Smearing bounds for a quantum plasma of three species

Point charges Z fill space on a rigid background of charge density −3/(4πr_s³), with Coulomb forces, in Hartree units. We bound the ground-state energy per particle, ε, at r_s = 0.05, 0.2, 1 and 8.

Species | Fixed share | Z | Mass | Statistics
A | 0.6 | 1 | 1 | Bose
B | 0.1 | 3 | 2 | Fermi, four flavours
C | 0.3 | 4 | 5 | Fermi, four flavours

Bounds are rounded outwards (lower ones down, upper ones up) unless marked ≈, and each species' trial energy is rounded up. Gaps come from the printed numbers.

Following Lieb and Narnhofer, smear each charge over a radius R, with a share Q(y) of it within yR. By Newton's theorem that lowers the repulsion, and with the self-energies Z²α/R added the electrostatic energy is positive. Here α = (1 + ∫₀¹Q²/y² dy)/2. The background costs ZβR²/(2r_s³) more, with β = ∫₀¹y² dQ. The best R = r_s∛(Zα/β) bounds the potential energy by −cZ^(5/3)/r_s, where c = (3/2)∛(α²β).

(a) The density ∝ y²(1 + 4y)(1 − y) has Q = (14/9)y⁵ + (35/9)y⁶ − (40/9)y⁷, so Q²/y² = (196/81)y⁸ + (980/81)y⁹ + (35/27)y¹⁰ − (2800/81)y¹¹ + (1600/81)y¹². Then 2α = 1 + 196/729 + 98/81 + 35/297 − 700/243 + 1600/1053 = 128786/104247, and β = 10/9 + 35/12 − 280/81 = 185/324. So ∛(α/β) = 1.027 and c ≤ 0.9026.

(b) The density ∝ (1 + 4y²)(1 − y³) has Q = (5/7)y³ + (12/7)y⁵ − (5/14)y⁶ − (15/14)y⁸, so Q²/y² = (25/49)y⁴ + (120/49)y⁶ − (25/49)y⁷ + (144/49)y⁸ − (135/49)y⁹ + (25/196)y¹⁰ − (180/49)y¹¹ + (75/98)y¹² + (225/196)y¹⁴. Then 2α = 1 + 5/49 + 120/343 − 25/392 + 16/49 − 27/98 + 25/2156 − 15/49 + 75/1274 + 15/196 = 502267/392392, and β = 3/7 + 60/49 − 15/56 − 6/7 = 207/392. So ∛(α/β) = 1.066 and c ≤ 0.9005.

(c) The density ∝ y²(1 + 3y²)(1 − y⁵) has Q = (28/39)y⁵ + (20/13)y⁷ − (14/39)y¹⁰ − (35/39)y¹², so Q²/y² = (784/1521)y⁸ + (1120/507)y¹⁰ + (400/169)y¹² − (784/1521)y¹³ − (280/117)y¹⁵ − (1400/507)y¹⁷ + (196/1521)y¹⁸ + (980/1521)y²⁰ + (1225/1521)y²². Then 2α = 1 + 784/13689 + 1120/5577 + 400/2197 − 56/1521 − 35/234 − 700/4563 + 196/28899 + 140/4563 + 1225/34983 = 2006597075/1710878598, and β = 20/39 + 140/117 − 35/117 − 10/13 = 25/39. So ∛(α/β) = 0.9708 and c ≤ 0.9062.

The uniform ball has α = β = 3/5 and c = 9/10, the best of these. Here ⟨Z^(5/3)⟩ = 0.6 + 0.1 × 6.24025 + 0.3 × 10.0794 = 4.24785, which one radius for all would raise to ∛(⟨Z²⟩²⟨Z⟩) = ∛(6.3² × 2.1) = 4.36818. Ideal Fermi seas bound the kinetic energy by (0.1 × 0.0457243 + 0.3 × 0.0380441)/r_s² ≈ 0.0159857/r_s². From above, fermions take the best of a Fermi sea, a polarized one and a polarized determinant of Gaussians on a bcc lattice while bosons take a Bogoliubov state or a bcc crystal of Gaussians. The species are either mixed but independent, or apart in neutral domains, and the table has each one's energy per particle.

r_s | 0.05 | 0.2 | 1 | 8
ε ≥, uniform balls of one radius | −72.24 | −19.26 | −3.916 | −0.4912
ε ≥, (a) | −70.29 | −18.78 | −3.819 | −0.4791
ε ≥, (b) | −70.11 | −18.73 | −3.810 | −0.4779
ε ≥, (c) | −70.60 | −18.85 | −3.834 | −0.4810
ε ≥, uniform balls with R ∝ ∛Z | −70.07 | −18.72 | −3.808 | −0.4777
A mixed | −2.53 (Bogoliubov) | −0.81 (Bogoliubov) | −0.202 (Bogoliubov) | −0.0384 (crystal)
B mixed | −5.43 (sea) | −6.91 (crystal) | −2.226 (crystal) | −0.3346 (crystal)
C mixed | −59.00 (crystal) | −26.14 (crystal) | −6.476 (crystal) | −0.8917 (crystal)
ε ≤, mixed | −19.76 | −9.01 | −2.286 | −0.3240
A apart | −3.53 (Bogoliubov) | −1.16 (Bogoliubov) | −0.293 (Bogoliubov) | −0.0469 (crystal)
B apart | 21.55 (sea) | −7.47 (polarized) | −3.753 (crystal) | −0.6175 (crystal)
C apart | −60.68 (polarized) | −30.16 (crystal) | −7.688 (crystal) | −1.0695 (crystal)
ε ≤, apart | −18.16 | −10.49 | −2.857 | −0.4107
best gap/(0.9⟨Z^(5/3)⟩/r_s) | 66% | 43% | 25% | 14%